Choosing moments to bound the energy of a hexagonal prism in the Hubbard model

The 12 sites have one orbital each, and the 18 bonds are 1–2–3–4–5–6, 7–8–9–10–11–12, 1–6, 1–7, 2–8, 3–9, 4–10, 5–11, 6–12 and 7–12. The Hamiltonian is H = −t Σ hᵢⱼ + U Σ nᵢ↑nᵢ↓, where hᵢⱼ = Σσ (c†ᵢσ cⱼσ + h.c.) hops along a bond. Here t = 1 and U = 4, so energies are in units of t.

E₀ is the lowest energy of this finite lattice model with 10 electrons. Which of 11 families of constraints raise a lower bound on it most?

Bounds are rounded outwards (lower ones down, upper ones up, after a tiny safety margin that can shift even round values). Unless stated otherwise, gaps and percentages come from the printed numbers.

The one-electron levels are ±3, ±2 (twice), ±1 and 0 (four times), so 10 free electrons leave an open shell, with two in the four orbitals at 0, at a total of −16.00. With the interaction, the best determinant found, which breaks spin symmetry with |n↑ − n↓| up to 0.69, gives E₀ ≤ −9.004, and a Lanczos vector of spin 0 over 627,264 determinants gives E₀ ≤ −10.520. Their difference, 1.516, serves as the correlation energy.

A ground state makes the matrix ⟨A†B⟩ positive semidefinite for A, B in any list of operators, and has ⟨A†(Σnᵢ − 10)⟩ = 0, so the least ⟨H⟩ under these conditions is a lower bound. The first list has 1, cᵢσ, nᵢ, nᵢ↑nᵢ↓, cᵢ↑cᵢ↓, the spins Sᵢ and their adjoints. Averaging over spin rotations and the 24 permutations of the sites that preserve H leaves 44 unknown moments, and the bound is −16.001, which up to rounding is no better than dropping the interaction. No state has the optimal moments found. They make site 1 empty, single and double with probabilities p₀ = 0.167, p₁ = 0.833 and p₂ = 0.000, for which Cauchy–Schwarz limits √(⟨h₁₂⟩² + ⟨h₁₆⟩² + ⟨h₁₇⟩²) to √(8p₁)(√p₀ + √p₂) = 1.05, yet they have √(1.000² + 1.000² + 0.667²) = 1.56.

At site 1 the equations of motion are
  [c₁↑, H] = −c₂↑ − c₆↑ − c₇↑ + 4n₁↓c₁↑,
  [n₁↓c₁↑, H] = 4n₁↓c₁↑ − (n₁↓c₂↑ − S⁻₁c₂↓ + c†₂↓c₁↑c₁↓) − (n₁↓c₆↑ − S⁻₁c₆↓ + c†₆↓c₁↑c₁↓) − (n₁↓c₇↑ − S⁻₁c₇↓ + c†₇↓c₁↑c₁↓).
They suggest some of these 11 candidates, each taken together with adjoints, spin-rotated images and i ↔ j:
- Hubbard operators: nᵢ↓cᵢ↑ on the 12 sites
- bond hops: c†ᵢσ cⱼσ′ on the 18 bonds
- bond pairs: cᵢσ cⱼσ′ on the 18 bonds
- spin-dressed electrons: Sᶻᵢcⱼ↑ + S⁻ᵢcⱼ↓ on the 18 bonds
- charge-dressed electrons: nᵢcⱼ↑ on the 18 bonds
- pair-dressed holes: c†ⱼ↓cᵢ↑cᵢ↓ on the 18 bonds
- spin-3/2 operators: S⁺ᵢcⱼ↓ on the 18 bonds
- electron triples: cᵢ↑cᵢ↓cⱼ↑ on the 18 bonds
- distant spin dressings: Sᶻᵢcₖ↑ + S⁻ᵢcₖ↓ on the 24 pairs i, k two bonds apart
- distant pairs: cᵢσ cₖσ′ on the 24 pairs i, k two bonds apart
- three-site density matrices: ρ ⪰ 0 on the 36 connected triples

Each round tries every candidate left. The table gives the share of the remaining gap that it closes, and the best is kept. A row ends when its family is kept. Nothing tried in round 5 reaches 2%, so we stop there. Figures for sets whose bounds aren't printed use unrounded values.

candidate | round 1 | round 2 | round 3 | round 4 | round 5
Hubbard operators | 60%
bond hops | 18% | 0% | 0.1% | 0% | 0%
bond pairs | 3% | 0% | 0% | 0% | 0%
spin-dressed electrons | 0% | 45%
charge-dressed electrons | 5% | 10% | 2% | 5%
pair-dressed holes | 17% | 1% | 1% | 1% | 1%
spin-3/2 operators | 0% | 0% | 1% | 0% | 0%
electron triples | 0% | 0% | 0% | 0% | <0.1%
distant spin dressings | 0% | 38% | 34%
distant pairs | 0% | 0% | 1% | 0% | 0%
three-site density matrices | 29% | 5% | 4% | <0.1% | <0.1%

round | added | moments | largest block | seconds for the kept set | E₀ ≥ | gap/correlation energy
1 | Hubbard operators | 58 | 4 | 0.08 | −12.697 | 144%
2 | spin-dressed electrons | 125 | 9 | 0.2 | −11.713 | 79%
3 | distant spin dressings | 276 | 15 | 0.4 | −11.313 | 52%
4 | charge-dressed electrons | 431 | 20 | 1.4 | −11.276 | 50%

The spin-dressed electrons work together with the Hubbard operators: they raise the bound by under 0.001 in round 1, but by 0.984 in round 2. Once the Hubbard operators are in, the gain from three-site density matrices falls from 1.611 to 0.114. Leaving one family out of the final set multiplies its gap by 4.7 (Hubbard operators), 1.70 (spin-dressed electrons), 1.54 (distant spin dressings) and 1.05 (charge-dressed electrons).

Here are some uncertified moments of the optima found, beside the symmetry-averaged trial state's. Spin correlations are left out where the energy needn't fix them yet.

moment | round 1 | round 2 | round 4 | trial state
⟨n₁↑n₁↓⟩ | 0.042 | 0.056 | 0.060 | 0.072
⟨h₁₂⟩ | 0.870 | 0.865 | 0.849 | 0.856
⟨h₁₇⟩ | 0.713 | 0.673 | 0.660 | 0.619
⟨S₁·S₂⟩ | – | −0.220 | −0.199 | −0.196
⟨S₁·S₇⟩ | – | −0.167 | −0.131 | −0.069

The mean occupations per one-electron orbital, each rounded on its own, are:

level | round 1 | round 2 | round 4 | trial state
−3.000 | 1.943 | 1.883 | 1.861 | 1.879
−2.000 | 1.869 | 1.851 | 1.828 | 1.839
−1.000 | 1.568 | 1.715 | 1.731 | 1.772
0.000 | 0.647 | 0.625 | 0.631 | 0.559
1.000 | 0.163 | 0.081 | 0.066 | 0.171
2.000 | 0.000 | 0.043 | 0.041 | 0.099
3.000 | 0.000 | 0.034 | 0.080 | 0.069

With the multipliers checked in interval arithmetic, the families kept give −11.276 ≤ E₀ ≤ −10.520. For other values of U, here is the bracket with the first list and Hubbard operators, and the share of it that one more family closes.

U | −8 | −2 | 1 | 2 | 8 | 16
E₀ ≤ | −44.955 | −21.425 | −14.183 | −12.696 | −8.209 | −6.610
E₀ ≥ | −46.628 | −22.403 | −14.879 | −13.973 | −11.318 | −10.208
bond hops | 0% | 0% | 0% | 0% | 0% | 0%
bond pairs | 0% | 0% | 0% | 0% | 0% | 0%
spin-dressed electrons | 10% | 8% | 48% | 46% | 48% | 51%
charge-dressed electrons | 22% | 10% | 5% | 7% | 12% | 19%
pair-dressed holes | 9% | 3% | 1% | 1% | 2% | 1%
spin-3/2 operators | 0% | 0% | 0% | 0% | 0% | 0%
electron triples | 0% | 0% | 0% | 0% | 0% | 0%
distant spin dressings | 6% | 21% | 41% | 41% | 33% | 30%
distant pairs | 0% | 0% | 0% | 0% | 0% | 0%
three-site density matrices | 3% | 0% | 1% | 2% | 18% | 37%